The equation of state of the infinite-U Hubbard model on the frustrated diamond chain

Spin-½ electrons move on an infinite one-dimensional lattice with sites A, B and C in each cell, and the operators c are projected so that no site is doubly occupied. Each cell's bonds, with the far end's cell offset in brackets, are of two types:
  α (sides): A–B, A–C, B–A(1), C–A(1), with t = −1
  β (short diagonals): B–C, with t = 0.5
Coordination numbers are 4 for A, and 3 for B and C.

  H = −Σ_bonds t T_ij,

with T_ij = Σ_σ (c†_iσ c_jσ + h.c.) and n_i = n_i↑ + n_i↓. Let e(n) be the ground-state energy per site at n electrons per site. What do bounds on it prove about the chemical potential, the charge gap at n = 2/3 and phase separation?

Bounds are rounded outwards (lower ones down, upper ones up), the lines' intercepts down and trial values Φ up. Percentages come from the printed numbers.

Lower bounds come from Anderson's argument. In a symmetry-averaged state equivalent terms have equal means, so one cell of H − μ Σ n_i has the same mean as any cluster operator h with the same total coefficient for each type of term. That mean is at least the lowest level of h over all particle numbers. The equivalent sites are B ~ C. The coefficients are optimized on the sites A0 B0 C0 A1 B1, and then on A0 B0 C0 A1 B1 C1 A2 B2 C2 A3, there with T_ij and S_i·S_j allowed on further pairs (S_i the spin at i), in 3 s a point. Sites are named by position, so B1 is site B of cell 1. Upper bounds are from matrix-product states of bond dimension up to 56. The gap between the two is given relative to the energy that the upper bound gains over uncorrelated sites, filled at random. These have energy 0.

At n = 2/3, with sites numbered from 1 as listed, the coefficients on five sites, at μ = 1.7, round to
  h = 1.72(T_12 + T_13)/2 + 2(T_24 + T_34)/2 + 0.28 T_45 − 0.5 T_23 − 0.78 n_1 − 0.92 n_4 − 3.22(n_2 + n_3)/2 − 0.18 n_5.
With 0, 1, 2, … electrons the lowest levels are about 0.00, −3.46, −5.46, −5.771, −5.771, −5.10. The proved minimum gives e ≥ [−5.7710 + 1.7 × 2]/3 ≥ −0.7904. A separate certificate, not shown, has less rounded coefficients, and its own minimum over all particle numbers gives −0.7903.

The table's other lower bounds, including all those on 10 sites, come from separate certificates that are not shown. Unless stated otherwise, what follows uses the better lower bound in each row. Each certificate holds at every density, as a line of slope μ below e(n).
n | lower bound, 5 sites | lower bound, 10 sites | upper bound | gap | the better bound's line
1/9 | −0.3434 | −0.3382 | −0.3300 | 2.5% | −0.0368 − 2.713n
1/6 | −0.5150 | −0.4842 | −0.4726 | 2.5% | −0.0609 − 2.54n
1/3 | −0.8355 | −0.7714 | −0.7523 | 2.5% | −0.4404 − 0.993n
4/9 | −0.9274 | −0.8345 | −0.8137 | 2.6% | −0.7768 − 0.13n
1/2 | −0.9236 | −0.8333 | −0.8147 | 2.3% | −0.9293 + 0.192n
2/3 | −0.7903 | −0.7463 | −0.7416 | 0.63% | −1.541 + 1.192n
7/9 | −0.5901 | −0.5542 | −0.5458 | 1.5% | −2.1036 + 1.992n
5/6 | −0.4521 | −0.4334 | −0.4267 | 1.6% | −2.4051 + 2.366n
8/9 | −0.3015 | −0.2984 | −0.2935 | 1.7% | −2.5118 + 2.49n
Exactly, e(0) = 0.

Since e is convex, its slopes on either side of n lie between those of any chords to a lower and a higher density. The best chords give:
  n = 1/9: μ ≥ (−0.3382 − 0)/(1/9) ≥ −3.05 and μ ≤ (−0.4726 + 0.3382)/(1/18) ≤ −2.41
  n = 1/6: μ ≥ (−0.4842 + 0.3300)/(1/18) ≥ −2.78 and μ ≤ (−0.7523 + 0.4842)/(1/6) ≤ −1.60
  n = 1/3: μ ≥ (−0.7714 + 0.4726)/(1/6) ≥ −1.80 and μ ≤ (−0.8137 + 0.7714)/(1/9) ≤ −0.38
  n = 4/9: μ ≥ (−0.8345 + 0.7523)/(1/9) ≥ −0.74 and μ ≤ (−0.8147 + 0.8345)/(1/18) ≤ 0.36
  n = 1/2: μ ≥ (−0.8333 + 0.8137)/(1/18) ≥ −0.36 and μ ≤ (−0.7416 + 0.8333)/(1/6) ≤ 0.56
  n = 2/3: μ ≥ (−0.7463 + 0.8147)/(1/6) ≥ 0.41 and μ ≤ (−0.5458 + 0.7463)/(1/9) ≤ 1.81
  n = 7/9: μ ≥ (−0.5542 + 0.7416)/(1/9) ≥ 1.68 and μ ≤ (−0.4267 + 0.5542)/(1/18) ≤ 2.30
  n = 5/6: μ ≥ (−0.4334 + 0.5458)/(1/18) ≥ 2.02 and μ ≤ (−0.2935 + 0.4334)/(1/18) ≤ 2.52
  n = 8/9: μ ≥ (−0.2984 + 0.4267)/(1/18) ≥ 2.30
The charge gap at n = 2/3, the jump of the slope, is at most 1.81 − 0.41 = 1.4. Chords cannot show that it is positive.

If two densities coexist, e is linear between them. That rules out these pairs, and any that enclose them:
  0 and 1/6: mixed with weights 1/3 and 2/3, they have energy at least −0.3228, but e(1/9) ≤ −0.3300;
  1/9 and 1/3: mixed with weights 3/4 and 1/4, they have energy at least −0.4465, but e(1/6) ≤ −0.4726;
  1/6 and 4/9: mixed with weights 2/5 and 3/5, they have energy at least −0.6944, but e(1/3) ≤ −0.7523;
  1/3 and 1/2: mixed with weights 1/3 and 2/3, they have energy at least −0.8127, but e(4/9) ≤ −0.8137;
  4/9 and 2/3: mixed with weights 3/4 and 1/4, they have energy at least −0.8125, but e(1/2) ≤ −0.8147;
  1/2 and 7/9: mixed with weights 2/5 and 3/5, they have energy at least −0.6659, but e(2/3) ≤ −0.7416;
  2/3 and 5/6: mixed with weights 1/3 and 2/3, they have energy at least −0.5377, but e(7/9) ≤ −0.5458;
  7/9 and 8/9: mixed with weights 1/2 and 1/2, they have energy at least −0.4263, but e(5/6) ≤ −0.4267.

At a given μ the density minimizes e − μn. A line a + sn and a trial value Φ of e − μn then require a + (s − μ)n ≤ Φ.
  At μ = −1.5 the state with n = 1/3 reaches −0.2523, so n ≥ (−0.2523 + 0.0609)/(−2.54 + 1.5) ≥ 0.18 and n ≤ (−0.2523 + 0.4404)/(−0.993 + 1.5) ≤ 0.38.
  At μ = −0.5 the state with n = 4/9 reaches −0.5914, so n ≥ (−0.5914 + 0.4404)/(−0.993 + 0.5) ≥ 0.30 and n ≤ (−0.5914 + 0.9293)/(0.192 + 0.5) ≤ 0.49.
  At μ = 0.5 the state with n = 2/3 reaches −1.0749, so n ≥ (−1.0749 + 0.7768)/(−0.13 − 0.5) ≥ 0.47 and n ≤ (−1.0749 + 1.5410)/(1.192 − 0.5) ≤ 0.68.
  At μ = 1.5 the state with n = 2/3 reaches −1.7416, so n ≥ (−1.7416 + 1.5410)/(1.192 − 1.5) ≥ 0.65 and n ≤ (−1.7416 + 2.1036)/(1.992 − 1.5) ≤ 0.74.